Coupled CH₃ tops in N,N-dimethylhydroxylamine

In N,N-dimethylhydroxylamine (SMILES CN(C)O), with the dihedral (lone pair)–N–O–H near 0°, top 1 is a CH₃ on N and top 2 a CH₃ on N. Let φᵢ be top i's angle from the potential's minimum, right-handed about the bond that points out to it. With pᵢ = −i∂/∂φᵢ, yᵢ = 1 − cos 3φᵢ and sᵢ = sin 3φᵢ, the model on the torus is, in cm⁻¹,

H = 5.53p₁² + 5.53p₂² − 0.31p₁p₂ + 768y₁ + 768y₂ + 41y₁y₂ − 80s₁s₂.

The potential was fitted to MP2/def2-TZVP energies of relaxed structures (rms error 20 cm⁻¹), and the kinetic terms come from the moments of inertia; the rounded numbers define H. Each pᵢ is conserved modulo 3. Let E(σ₁,σ₂) be the lowest level with pᵢ ≡ σᵢ, and bound E(0,0), E(1,0), E(1,1) and E(1,−1) well enough to order them. All claims are about this model, not about experiment.

Bounds, including derived ones and the separated tops' levels, are rounded outwards (lower ones down, upper ones up), unless marked ≈. The percentage comes from the printed numbers.

First separate the tops, using −0.31p₁p₂ ≥ −0.155(p₁² + p₂²), 41y₁y₂ ≥ 0 and −80s₁s₂ ≥ −40(s₁² + s₂²). Then H ≥ h₁ + h₂, with h₁ = 5.375p₁² + 768y₁ − 40s₁² and h₂ the same for top 2. Plane waves with a bounded tail give their two lowest levels from below: h₁ has 126.889 and 376.065 for σ = 0, and 126.889 and 376.065 for σ = ±1. The sum of the two tops' lowest levels bounds a sector's lowest level. The smaller sum with one top excited, β, bounds its next level.

In every sector the separable bound is 253.778, and β = 502.954.

Against the upper bound E(0,0) ≤ 270.303529 found below, this is 16.5 too low (6.1% of E(0,0), in 300 ms), whereas the product state closest to the last Ritz vector below gives E(0,0) ≤ 270.46, 0.16 higher. Switching on one coupling at a time (uncertified), −0.31p₁p₂ moves the level by −0.026 and leaves a slack of 3.7; 41y₁y₂ moves the level by 0.33 and leaves a slack of 0.33; −80s₁s₂ moves the level by −0.30 and leaves a slack of 12.

In waves with pᵢ = σᵢ + 3kᵢ, the diagonal is the kinetic energy plus 1577, and the elements for a step in (p₁, p₂) are −404.5 for ±(3, 0), −404.5 for ±(0, 3), 30.25 for ±(3, 3) and −9.75 for ±(3, −3). Keep |kᵢ| ≤ M. The Ritz vector's mean and variance, evaluated exactly, go into Temple's inequality with β. In the table it first beats the separable bound at M = 4, where it is 270.599 − 504.20/(502.954 − 270.599) ≈ 268.43 for E(0,0). Differences between sectors are taken before the levels' bounds are rounded.

M | E(0,0) | E(1,0) − E(0,0) | E(1,1) − E(1,−1) | time
1 | [−117868, 502] | no bound | no bound | 7 ms
2 | [136, 311] | [−178, 177] | [−188, 188] | 10 ms
3 | [250, 275] | [−27, 26] | [−30, 30] | 30 ms
4 | [268.4, 270.6] | [−2.6, 2.3] | [−3.1, 3.1] | 40 ms
5 | [270.21, 270.32] | [−0.14, 0.11] | [−0.17, 0.17] | 60 ms
6 | [270.3009, 270.3038] | [−0.0040, 0.0029] | [−0.006, 0.006] | 90 ms
7 | [270.303485, 270.303532] | [−8×10⁻⁵, 5×10⁻⁵] | [−10×10⁻⁵, 10×10⁻⁵] | 100 ms
8 | [270.303527, 270.303529] | [−0.2×10⁻⁶, 1.2×10⁻⁶] | [−1.2×10⁻⁶, 1.2×10⁻⁶] | 200 ms
9 | [270.303528, 270.303529] | [6.427×10⁻⁷, 6.523×10⁻⁷] | [−10×10⁻⁹, 10×10⁻⁹] | 200 ms
10 | [270.303528, 270.303529] | [6.4881×10⁻⁷, 6.4887×10⁻⁷] | [−5.0×10⁻¹¹, 5.0×10⁻¹¹] | 300 ms
11 | [270.303528, 270.303529] | [6.4884×10⁻⁷, 6.4885×10⁻⁷] | [−1.9×10⁻¹³, 1.9×10⁻¹³] | 500 ms
12 | [270.303528, 270.303529] | [6.4884×10⁻⁷, 6.4885×10⁻⁷] | [−3.37×10⁻¹⁵, −2.36×10⁻¹⁵] | 500 ms
13 | [270.303528, 270.303529] | [6.4884×10⁻⁷, 6.4885×10⁻⁷] | [−2.8671×10⁻¹⁵, −2.8650×10⁻¹⁵] | 700 ms

The sign of E(1,0) − E(0,0) is fixed at M = 9 and the sign of E(1,1) − E(1,−1) is fixed at M = 12. The last row's bounds also put E(1,1) − E(1,0) in [6.4884×10⁻⁷, 6.4885×10⁻⁷], so the order in N,N-dimethylhydroxylamine is E(0,0) < E(1,0) < E(1,1) < E(1,−1). The splitting E(1,0) − E(0,0) is 19.451 to 19.453 kHz. For independent tops the splittings would add; here the mean of E(1,±1) departs from that by an amount in [1.97×10⁻¹⁵, 1.98×10⁻¹⁵]. Alone, and uncertified, −0.31p₁p₂ would make E(1,1) − E(1,−1) equal to −3.4×10⁻¹⁵, and −80s₁s₂ to 4.4×10⁻¹⁷.

Gaps and ratios use the printed bounds unless stated. Intermediate decimals and uncertified values are each rounded from full precision. The conclusions use the row M = 13.